Free energy of the five-state Potts ferromagnet on the square lattice with two types of bond

The infinite square lattice has a site at each integer (x,y). Sites that differ by (1,0) share a bond of type 1, and those that differ by (0,1) share a bond of type 2. Each site has one of the colours a, b, c, d, e, and δᵢⱼ is 1 for equal colours and 0 otherwise. The Boltzmann weight has a factor 2^δᵢⱼ for each bond of type 1 and 8^δᵢⱼ for each bond of type 2. Bound κ = lim Z^(1/N), where Z sums these weights on a rectangle of N sites with free boundaries. The free energy per site is −kT ln κ.

Bounds are rounded outwards (lower ones down, upper ones up). Gaps and percentages come from the printed numbers.

Let λₙ and μₙ be the growth factors of Z per row on an open strip and on a cylinder, with rows of n sites along x. Building Z column by column instead uses a matrix S that is symmetric, because the weights are mirror symmetric. It is also positive semidefinite, by Schur's product theorem, since the matrix of weights along a bond of a row is. Rayleigh's principle for S, with half of a strip as trial vector, gives κ^(n−m) ≥ λₙ/λₘ for any m < n, and tr Sⁿ gives κⁿ ≤ μₙ (Calkin–Wilf).

Each growth factor is the top eigenvalue of a transfer matrix T. Rows equivalent under spatial symmetry or any permutation of the states form one class. Entry (i, j) sums the weights of all rows of class j that can follow one of class i.

Strip of 1, on a alone: λ₁ = 12.
Strip of 2, on aa, ab: T = [136 76; 38 125], so λ₂ = (261 + 3√1297)/2 ≈ 184.52.
Cylinder of 2, joined both ways round, on aa, ab: T = [272 76; 76 125], so μ₂ = (397 + √44713)/2 ≈ 304.23.
Strip of 3, on aaa, aab, aba, abc: T = [2064 1200 300 312; 300 1788 153 606; 300 612 741 606; 104 808 202 1096] maps (40, 20, 15, 13) to (115116, 57933, 43233, 37598), so 115116/40 ≤ λ₃ ≤ 57933/20. Numerically, λ₃ ≈ 2887.7.
Cylinder of 3, on aaa, aab, abc: T = [4128 1800 312; 600 2094 606; 208 1212 1096] maps (33, 9, 5) to (153984, 41676, 23252), so 41676/9 ≤ μ₃ ≤ 153984/33. Numerically, μ₃ ≈ 4659.5.

Each eigenvalue lies between a Rayleigh quotient and the largest ratio (Tv)ᵢ/vᵢ of a positive vector (Collatz–Wielandt), and what follows uses those enclosures unrounded, or the exact values. The table takes the best m, and gives the least gap so far in ln κ over the estimated entropy, Δ ≈ 0.30 per site.
n | m | κ ≥ | κ ≤ | gap/Δ | time
2 | 1 | 15.3767 | 17.4422 | 42% | <0.01 s
3 | 2 | 15.6495 | 16.7025 | 22% | <0.01 s
4 | 3 | 15.8140 | 16.5132 | 14% | 0.03 s
5 | 4 | 15.9468 | 16.4497 | 10% | 0.1 s
6 | 5 | 16.0656 | 16.4260 | 7.4% | 0.7 s
7 | 6 | 16.1705 | 16.4165 | 5.0% | 5 s
8 | 7 | 16.2555 | 16.4127 | 3.2% | 27 s

The trial vector may also weight the states a, b, c, d, e along each side of the strip: (1, 2, 1, 1, 1) lifts √(λ₃/λ₁) from 15.5125 to 16.4048, and (1, 2, 1, 1, 1) lifts √(λ₅/λ₃) from 15.8803 to 16.4093. Strips and cylinders with rows along y give 15.44 ≤ κ ≤ 17.65 up to n = 4.

Altogether 16.4093 ≤ κ ≤ 16.4127, so 2.79784 ≤ ln κ ≤ 2.79806. Averaging each interaction independently, like Pauling, gives κ ≈ 5 × 6/5 × 12/5 = 14.400, whose logarithm lies 44% of Δ below the lower bound.